Anticommutation bounds for the Kitaev–Ising model on a ring of 7 with one edge capped

With Pauli matrices X, Y, Z on 8 sites, H is the sum of
ZᵢZⱼ + 4XᵢXⱼ on i–j = 1–8, 2–3, 5–6
ZᵢZⱼ + 4YᵢYⱼ on i–j = 1–2, 4–5, 6–7
5ZᵢZⱼ on i–j = 1–7, 2–8, 3–4
Bound its lowest eigenvalue E₀.

Bounds, including those on the stars' eigenvalues, are rounded outwards (lower ones down, upper ones up). Percentages come from the printed bounds.

The 15 terms alone give E₀ ≥ −6×1 − 6×4 − 3×5 = −45. If strings P anticommute in pairs, (Σ cP)² = Σ c². Split H into such groups, and add up their minima:
  4X₁X₈ + 5Z₁Z₇ ≥ −√41
  4X₂X₃ + 4Y₁Y₂ + 5Z₂Z₈ ≥ −√57
  4X₅X₆ + 4Y₆Y₇ ≥ −√32
  4Y₄Y₅ + 5Z₃Z₄ ≥ −√41
  the 6 terms left, one by one, ≥ −6
So E₀ ≥ −6×1 − 2×√41 − √57 − √32 ≥ −32.013.

Halving some terms between two groups does better:
  Z₁Z₈ ≥ −1
  2X₁X₈ + Z₁Z₂ ≥ −√5
  2X₁X₈ + 2Y₁Y₂ + 2.5Z₁Z₇ ≥ −√14.25
  Z₂Z₃ ≥ −1
  4X₂X₃ + 2Y₁Y₂ + 5Z₂Z₈ ≥ −√45
  Z₅Z₆ + 2Y₆Y₇ ≥ −√5
  2X₅X₆ + Z₄Z₅ ≥ −√5
  2X₅X₆ + Z₆Z₇ ≥ −√5
  4Y₄Y₅ + 5Z₃Z₄ ≥ −√41
  2Y₆Y₇ + 2.5Z₁Z₇ ≥ −√10.25
So E₀ ≥ −2×1 − 4×√5 − √14.25 − √45 − √41 − √10.25 ≥ −31.033.

Or split H into stars, each with half of each of one site's bonds. Their lowest eigenvalues are at least −4.624 for {1,2}, −3.702 for {3,4,7,8} and −3.373 for {5,6}, so E₀ ≥ −30.802.

From above, take a stabilizer state with Z₂Z₃ = Z₅Z₆ = X₅X₆ = Z₁Z₂ = Z₁Z₇ = Z₂Z₈ = Z₃Z₄ = −1. Then Z₁Z₈ = Z₁Z₂·Z₂Z₈ = +1 (frustrated). The other 7 terms average 0, as each anticommutes with one of these (X₁X₈ with Z₁Z₂, X₂X₃ with Z₁Z₂, Y₁Y₂ with Z₂Z₃, Z₄Z₅ with X₅X₆, Y₄Y₅ with Z₅Z₆, Z₆Z₇ with X₅X₆, Y₆Y₇ with Z₅Z₆). So E₀ ≤ −3×5 − 4 − 3×1 + 1 = −21.

Diagonalization certifies −26.45467 ≤ E₀ ≤ −26.45466. Relative to that upper bound, the groups are 17% off, the stars 16% and the stabilizer state 21%. A moment bound minimizes ⟨H⟩ requiring only ⟨O†O⟩ ≥ 0, for O in the span of 1 and:
  the 24 single Paulis (52 moments after symmetry): E₀ ≥ −43.001, 63% off
  the 15 terms, knowing only which anticommute (Lovász): E₀ ≥ −30.265, 14% off
  the terms, with their true products (97 moments): E₀ ≥ −28.825, 9.0% off
  + all strings on a site or bond (326 moments): E₀ ≥ −27.279, 3.1% off
  + products of touching terms (531 moments, 0.2 s): E₀ ≥ −26.496, 0.16% off
  + products of any two terms (1041 moments, 0.9 s): E₀ ≥ −26.4547, <0.001% off

Uncertified means of each type of term:
term | Lovász | last relaxation | a ground state
ZZ on 1–8, 2–3, 5–6 | −0.882 | −0.835 | −0.835
XX | −0.655 | −0.583 | −0.583
ZZ on 1–2, 4–5, 6–7 | −0.717 | −0.254 | −0.254
YY | −0.532 | −0.507 | −0.507
ZZ on 1–7, 2–8, 3–4 | −0.748 | −0.674 | −0.674